Heat-bath dynamics of the paths of a 3-state Markov chain

A doubly infinite sequence of the letters a, b, c is a stationary Markov chain, whose transition matrix is [[2,2,2], [3,1,2], [1,5,0]]/6. At rate 1 each site is redrawn given all the others. Bound the generator's gap Δ in equilibrium.

All bounds are rounded outwards (lower ones down, upper ones up). The percentage width comes from the printed bounds, as does the percentage after “at least”, which is rounded down.

Minus the generator is H = Σhᵢ, with projectors hᵢ = 1 − (conditional average over site i). In each context, with a dot for that site, the odds of a:b:c are
2:3:1 in a·a
2:1:5 in a·b
1:1:0 in a·c
6:3:2 in b·a
6:1:10 in b·b
3:1:0 in b·c
2:15:0 in c·a
2:5:0 in c·b
1:5:0 in c·c
The moves connect all fillings of 2 or more sites, so only constants are invariant.

Path coupling gives Δ ≥ κ if a one-site difference between two copies always heals faster, by κ, than it spreads. The same update rule extends to forbidden configurations, so the copies may pass through those. The difference heals at rate 1, and spreads at the total variation by which it shifts a neighbour's law. When the site beyond is a, b, c, that is:
difference | left | right | worst total
a/b | 11/24, 76/187, 20/119 | 5/22, 7/68, 1/4 | 17/24
a/c | 1/6, 9/44, 5/102 | 13/34, 5/8, 1/3 | 73/88
b/c | 5/8, 10/17, 5/42 | 114/187, 78/119, 7/12 | 1219/952
So κ = 1 − 1219/952 = −267/952, which fails.

On 2 free sites (in parentheses) between fixed ones, the slowest blocks of H are
a(aa,ab,ac,ba,bb,bc,ca,cb)a: characteristic polynomial x(x − 2)³(13464x⁴ − 53856x³ + 76903x² − 46094x + 9610), eigenvalues 0, 0.470, 0.916, 1.08, 1.53, …
a(aa,ab,ac,ba,bb,bc,ca,cb)b: [[4046,−357,−1785,−1428,0,0,−476,0], [−714,4641,−1785,0,−357,0,0,−1785], [−714,−357,2499,0,0,−1428,0,0], [−952,0,0,3276,−168,−1680,−476,0], [0,−714,0,−1008,5187,−1680,0,−1785], [0,0,−1428,−1008,−168,2604,0,0], [−952,0,0,−1428,0,0,4420,−2040], [0,−714,0,0,−357,0,−816,1887]]/2856, characteristic polynomial x(x − 2)³(11424x⁴ − 45696x³ + 63985x² − 36578x + 6910), eigenvalues 0, 0.376, 0.899, 1.10, 1.62, …
b(aa,ab,ac,ba,bb,bc,ca,cb)b: eigenvalues 0, 0.400, 0.908, 1.09, 1.60, …

A short certificate, checked exactly, is M = 0.45{h₁,h₂} + 0.55{h₂,h₃} + {h₁,h₃} + ΣᵢΣ_P aᵢ(P) Pᵢ ≥ 0, where h = ΣP, with one projector P for each context:
context | a₁, a₂, a₃ | 1 − Σa
a·a | 0.1, 0.63, 0.15 | 0.12
a·b | 0.35, 0.35, 0.18 | 0.12
a·c | 0.15, 0.55, 0.18 | 0.12
b·a | 0, 0.65, 0.23 | 0.12
b·b | 0.35, 0.43, 0.1 | 0.12
b·c | 0.2, 0.5, 0.18 | 0.12
c·a | 0.1, −0.2, 0.98 | 0.12
c·b | −0.05, 0.35, 0.58 | 0.12
c·c | 0, 0.3, 0.58 | 0.12
The anticommutators have total weight 1 at each distance up to 2, as in H², and farther terms commute and have products ≥ 0. So the translates of M add up to at most H² − 0.12H, and Δ ≥ 0.12.

The transfer matrix on a, b, c is [[2,2,2], [3,1,2], [1,5,0]]/6. From (3x + 1)(6x + 1)(x − 1) = 0 its top eigenvalue is 1, with left vector (10, 11, 7) and right (1, 1, 1). So P(aa) = 5/42, P(ab) = 5/42, P(ac) = 5/42, P(ba) = 11/56, P(bb) = 11/168, P(bc) = 11/84, P(ca) = 1/24, P(cb) = 5/24.

Upper bounds. A test function Σₓe^(ikx)uₓ gives Δ ≤ f/S, its Dirichlet form over its variance, per site. Below, [w] is 1 where the string w occurs and 0 elsewhere. For u = [b] − [c] at k = π, f sums probability × rate × |change|² over one direction of each move that contributes: a(b→a)a 5/84 × 1/3 × 1; a(b→a)b 5/252 × 1/4 × 1; a(b→a)c 5/126 × 1/2 × 1; a(c→a)a 5/252 × 1/3 × 1; a(c→a)b 25/252 × 1/4 × 1; a(c→b)a 5/252 × 1/2 × 4; a(c→b)b 25/252 × 1/8 × 4; b(b→a)a 11/336 × 6/11 × 1; b(b→a)b 11/1008 × 6/17 × 1; b(b→a)c 11/504 × 3/4 × 1; b(c→a)a 11/504 × 6/11 × 1; b(c→a)b 55/504 × 6/17 × 1; b(c→b)a 11/504 × 3/11 × 4; b(c→b)b 55/504 × 1/17 × 4; c(b→a)a 5/48 × 2/17 × 1; c(b→a)b 5/144 × 2/7 × 1; c(b→a)c 5/72 × 1/6 × 1. S is the Fourier sum of the covariances at all distances, and both come from unrounded values. The best few distinct bounds from each length of string, with k the best multiple of π/2 or π/3 for each u:
u | mean | covariance at distance 0, 1, … | k | S | f | Δ ≤
[b] | 11/28 | 187/784, −209/2352, 55/1764 | π | 143/280 | 0.151 | 0.296
[c] | 1/4 | 3/16, −1/16, 1/48 | π | 3/8 | 0.1165 | 0.311
[a] − [b] | −1/28 | 587/784, −311/2352, 173/7056 | π | 43/40 | 0.582 | 0.542
[b] − [c] | 1/7 | 61/98, −173/588, 397/3528 | π | 109/70 | 0.337 | 0.217
[bc] | 11/84 | 803/7056, −121/7056, 407/21168 | π | 77/360 | 0.11058 | 0.517
[cb] | 5/24 | 95/576, −25/576, 25/1728 | π | 85/288 | 0.1159 | 0.393
[bcb] | 55/504 | 0.0972, −0.0119, 0.0184 | π | 0.1788 | 0.1125 | 0.630
[cbc] | 5/72 | 335/5184, −25/5184, 25/1728 | π | 305/2592 | 0.08814 | 0.750
Optimizing u on 2, 3, 4, 5, 6 sites (5, 14, 38, 104, 284 parameters, 0.7 s) gives Δ ≤ 0.2143, 0.2070, 0.20656, 0.20655, 0.20654 at k = π.

Lower bounds. Let εₘ be the least nonzero level of m consecutive terms with the worst fixed boundary. Terms more than 1 apart commute, so their products are ≥ 0, and ‖h‖ ≤ 1. Squaring the block and adding its translates, as Knabe did, then gives Δ ≥ (mεₘ − 1)/(m − 1). Gosset and Mozgunov's weights j(m + 1 − j) on the terms give (35/32)(ε₅ − 1/7) at m = 5. More flexibly, a semidefinite program makes Σᵢⱼhᵢhⱼ/(m − |i − j|) − γΣhᵢ/m + Y⊗1 − 1⊗Y ≥ 0 on the block, where Y acts on the excited states of m − 1 terms, within each class of strings that they connect. Over all translates Y cancels and only distant products are missing, so H² ≥ γH and Δ ≥ γ.
m | largest matrix | εₘ ≥ | that boundary | Knabe | Gosset–Mozgunov | unknowns in Y | γ | seconds
2 | 8 | 0.3763 | a…b | none | none | 17 | 0.0658 | 0.05
3 | 22 | 0.3048 | a…a | none | 1/150 | 178 | 0.194 | 0.1
4 | 60 | 0.2703 | a…a | 0.0270 | 0.0836 | 1470 | 0.20594 | 2
5 | 164 | 0.2501 | a…a | 0.0626 | 0.117 | – | not run | 0.1

What mattered at m = 4. Each version of that inequality is limited by a worst block state (uncertified), whose products at distance 0, 1, … add up to about the best γ, in units of its energy. With Y = 0 it has 16, 41, 33, 10% of its energy on successive terms, whereas Y forces equal shares.
version | % of its energy in the leading contexts | products by distance | γ
Y = 0 | a·b: 31, a·a: 26, b·b: 14, b·a: 13, the rest: 16 | 1.0000, −0.9909, 0.0328, 0.0014 | 0.0432
no products beyond distance 1 | a·b: 32, a·a: 24, b·b: 17, b·a: 13, the rest: 14 | 1.000, −0.870 | 0.129
full | a·b: 29, a·a: 23, b·b: 17, b·a: 14, the rest: 17 | 1.000, −0.826, 0.030, 0.001 | 0.20594

So 0.20594 ≤ Δ ≤ 0.20654, a width of 0.29% of the upper bound. The level ε₅ exceeds Δ by at least 21%.